The best order of 8 unequal ions on a ring

8 classical particles move on a circle of radius 1: 4 of kind A (charge q = 2), 1 of kind B (charge q = 3), 2 of kind C (charge q = 4) and 1 of kind D (charge q = 9). A pair at chord distance r adds qq′/r. Find the order in the ground state, and enclose its energy E₀.

Bounds, including the cost of other orders, are rounded outwards (lower ones down, upper ones up), and the closest rival's energy down and its slack up. Percentages come from the printed bounds.

Clusters first. Each pair is best off diametrically opposite, which gives AA 6 × 2, AB 4 × 3, AC 8 × 4, AD 4 × 9, BC 2 × 6, BD 1 × 13.5, CC 1 × 8, CD 2 × 18. So E₀ ≥ 161.5. The sum of a triple's three such pair energies has the minimum (certified as below) AAA 6.928 (×4), AAB 9.206 (×6), AAC 11.437 (×12), AAD 22.265 (×6), ABC 14.893 (×8), ABD 28.524 (×4), ACC 18.276 (×4), ACD 34.671 (×8), BCC 23.051 (×1), BCD 42.503 (×2), CCD 50.162 (×1). Each pair lies in 6 triples, and dividing the total by 6 gives E₀ ≥ 182.61. The 70 clusters of 4, divided by 15, give 199.37. The 56 clusters of 5, divided by 20, give 213.53.

In a fixed cyclic order a pair's angle θ stays between 0 and 2π, and with r = 2 sin(θ/2) its energy has a second derivative of at least (1/8)qq′. Under shifts δ with Σqδ = 0, the pairs' Taylor terms ½ × (1/8)qq′(δ − δ′)² add up to (7/4)Σqδ², as Σq = 28. So trial angles with net torques G (per radian) bound their whole order by E ≥ E_trial − Σ (1/7)G²/q. Take AACACBAD at 0, 33.1, 74.3, 115.5, 156.8, 203.8, 242.2, 301.3 degrees. For each later particle, a row gives the distance, the pair energy and the torque on that particle, each calculated from the angles.
A₁ | 0.57, 7.021191, 11.8137 | 1.208, 6.623572, 4.371 | 1.691, 2.364827, 0.746 | 1.959, 4.083402, 0.4191 | 1.957, 3.065889, −0.323 | 1.713, 2.33572, −0.7045 | 0.98, 18.361977, −16.3269
A₂ | 0.704, 11.368751, 15.123 | 1.317, 3.036332, 1.7342 | 1.763, 4.536611, 1.2137 | 1.993, 3.009907, 0.1224 | 1.936, 2.066268, −0.2681 | 1.436, 12.532614, −6.0725
C₃ | 0.704, 11.368751, 15.123 | 1.319, 12.133238, 6.9177 | 1.809, 6.633828, 1.5644 | 1.989, 4.022404, 0.2132 | 1.834, 19.62794, −4.2672
A₄ | 0.705, 11.342422, 15.0481 | 1.393, 4.307008, 2.2184 | 1.788, 2.237729, 0.5615 | 1.997, 9.011541, −0.2283
C₅ | 0.797, 15.047057, 17.3029 | 1.356, 5.898316, 3.196 | 1.905, 18.899705, 3.0249
B₆ | 0.658, 9.122239, 13.0978 | 1.504, 17.955953, 7.8735
A₇ | 0.986, 18.248808, 16.0945
particle | G | slack
A₁ | 0.0046 | 1.5×10⁻⁶
A₂ | −0.039 | 0.00011
C₃ | −0.0571 | 0.00012
A₄ | 0.0035 | 8.8×10⁻⁷
C₅ | 0.0748 | 0.00020
B₆ | −0.0862 | 0.00035
A₇ | 0.0014 | 1.4×10⁻⁷
D₈ | 0.098 | 0.00015
The rows' pair energies sum to 43.856578 + 36.550483 + 53.786161 + 26.8987 + 39.845078 + 27.078192 + 18.248808. The minimum for AACACBAD is therefore in [246.26306, 246.26400].

trial for AACACBAD | lower | upper | gap/E₀
equal spacing | 195 | 252 | 23%
equilibrium rounded to 5° | 242.9 | 246.6 | 1.5%
equilibrium rounded to 1° | 246.186 | 246.272 | 0.035%
equilibrium rounded to 0.1° | 246.26306 | 246.26400 | 0.00038%
Measured from the final upper bound, the cluster bounds leave 34%, 26%, 19% and 13%.

The closest rival, AACBCAAD, taken at 0, 33.1, 74.5, 121.3, 168.2, 209.6, 242.7, 301.3, has the torques −0.021, 0.037, −0.135, 0.085, 0.046, −0.058, −0.04, 0.086, so it can't go below its energy less its slack, 246.2824 − 0.0017 = 246.2807. Certifying all 54 orders (up to rotation and reflection) at their equilibria, in interval arithmetic, took 0.1 s. The table has the lowest 14 and the highest two.
rank | order | spacings, each to the nearest degree | E, at least
1 | AACACBAD | 33, 41, 41, 41, 47, 38, 59, 59 | 246.26388
2 | AACBCAAD | 33, 41, 47, 47, 41, 33, 59, 59 | 246.2822
3 | ABACACAD | 38, 37, 41, 41, 41, 43, 60, 59 | 246.2949
4 | AABCACAD | 33, 37, 46, 41, 42, 43, 60, 59 | 246.3156
5 | AACCABAD | 33, 41, 52, 41, 37, 38, 59, 59 | 246.3164
6 | AACBACAD | 33, 41, 46, 37, 41, 43, 60, 59 | 246.3182
7 | AACABCAD | 33, 41, 41, 37, 47, 43, 60, 59 | 246.3292
8 | AABCCAAD | 33, 37, 47, 52, 41, 33, 59, 58 | 246.3448
9 | AACADABC | 32, 41, 43, 60, 59, 38, 47, 41 | 246.377
10 | ABACADAC | 37, 37, 41, 43, 60, 60, 43, 41 | 246.377
11 | AAACCBAD | 33, 32, 41, 52, 47, 38, 59, 58 | 246.403
12 | AAACBCAD | 33, 32, 41, 47, 47, 43, 60, 58 | 246.403
13 | AACACABD | 33, 41, 41, 41, 41, 38, 66, 59 | 246.411
14 | AABACCAD | 33, 37, 37, 41, 52, 43, 60, 58 | 246.422
53 | AAABACDC | 31, 31, 36, 37, 42, 71, 71, 41 | 247.33
54 | AAAABCDC | 31, 31, 31, 36, 47, 72, 71, 41 | 247.47
The first equilibrium's energy is at most 246.26389. So 246.26388 ≤ E₀ ≤ 246.26389, and the ground state is AACACBAD. Any inequivalent order costs at least 0.018 more, about 0.0073% of E₀.